One qubit and two modes with longitudinal and transverse coupling

With Pauli matrices X, Y, Z and untruncated oscillators a and b, in units of a's quantum,
H = a†a + 2b†b + 0.6Z(a + a†) + 0.8X(b + b†).
Bound the ground energy E from below, by sums of squares and by constraints on the ground state's moments.

Bounds are rounded outwards (lower ones down, upper ones up). Gaps and percentages come from the printed numbers, unless stated otherwise.

H is real and commutes with X(−1)^(a†a) and Z(−1)^(b†b). A Ritz state with up to 8 quanta gives E ≤ −0.5815936, which is S ≈ 0.582 below the uncoupled level at 0. Dropping the squares A†A with A = 0.6Z + a and 2A†A with A = 0.4X + b leaves −0.68, so E ≥ −0.6800, a gap of 0.17 S.

Any other squares A†A may be dropped too, if what remains acts on the qubit alone. Letting A combine a, a†, b, b† and qubit operators of the same symmetry gives no real gain. Further terms in A, the best pair first:
iYb and iYb†: −0.5915, 90% closed (in their place, the pair with iYa would reach about −0.5915).

Pruned and rounded, such a certificate is H = R + Σ Qᵢⱼvᵢ†vⱼ, with Q positive semidefinite and given by its lower triangle:
v = (Z, a, a†, iYb, iYb†),
Q = [0.537; 0.532, 0.981; 0.068, 0, 0.019; 0.696, 0, 0.191, 1.962; 0.104, 0.191, 0, 0, 0.038].
Expanding reproduces H's terms with oscillators, here up to adjoints:
Za: 0.532 + 0.068 = 0.6
Xb: 0.696 + 0.104 = 0.8
a†a: 0.981 + 0.019 = 1
b†b: 1.962 + 0.038 = 2
iYab: −0.191 + 0.191 = 0
What remains is R = −0.594, so E ≥ −0.594. This short version closes 87% of the first gap.

Allowing every A that is linear in the oscillators is the same as minimizing ⟨H⟩ over moments of degree 2 with all ⟨A†A⟩ ≥ 0, and gives −0.5915. An eigenstate also has ⟨[H, O]⟩ = 0, which that optimum violates. For example, with shares from unrounded bounds:
[H, Xb] = −0.8 − 2Xb + 1.2i(Yab + Ya†b) has the mean 0.045. Imposed alone, it closes 5.8% of what is left.
[H, Za] = −0.6 − Za − 1.6i(Yab + Yb†a) has the mean 0.035. Imposed alone, it closes 5.5% of what is left.
A ground state has ⟨O†[H, O]⟩ ≥ 0 as well, since O cannot lower its energy. The cases that limit the fourth moments are
O = a²: ⟨1.2Za†²a + 2a†²a²⟩ ≤ 0.
O = ab: ⟨0.8Xa†b†a + 0.6Za†b†b + 3a†b†ab⟩ ≤ 0.
O = b²: ⟨1.6Xb†²b + 4b†²b²⟩ ≤ 0.

In the table O runs over the products whose commutator fits the degree, and ⟨Oᵢ†[H, Oⱼ]⟩ is a positive matrix.
constraints | moments | lower bound | gap/S | time
degree 2: squares | 8 | −0.5915 | 0.017 | 10 ms
and [H, O] | 8 | −0.5901 | 0.015 | 10 ms
and O†[H, O] | 8 | −0.5901 | 0.015 | 20 ms
degree 4: squares alone | 37 | −0.5915 | 0.017 | 40 ms
and O†[H, O] for O = a², ab, b² | 37 | −0.58189 | 5.1e-4 | 30 ms
and [H, O] | 37 | −0.58176 | 2.9e-4 | 30 ms
and O†[H, O] | 37 | −0.5815986 | 8.6e-6 | 40 ms
Squares of degree 4 alone gain nothing, as their quartic terms cannot cancel. The solver's residuals are bounded with the ground state's ‖aᵏψ‖ ≤ 0.6ᵏ and ‖bᵏψ‖ ≤ 0.4ᵏ, which follow from taking those powers for O. Maximizing ⟨H⟩ under the last row's constraints gives E ≤ −0.581559 with no trial state.

With ⟨H⟩ held below the Ritz bound, the sixth row encloses these moments of the equal mixture of ground states:
moment | first row's optimum (uncertified) | proved
⟨Za⟩ | −0.483 | [−0.472, −0.468]
⟨Xb⟩ | −0.308 | [−0.294, −0.292]
⟨a²⟩ | 0.290 | [0.281, 0.283]
⟨a†a⟩ | 0.271 | [0.259, 0.264]
⟨b†b⟩ | 0.105 | [0.093, 0.096]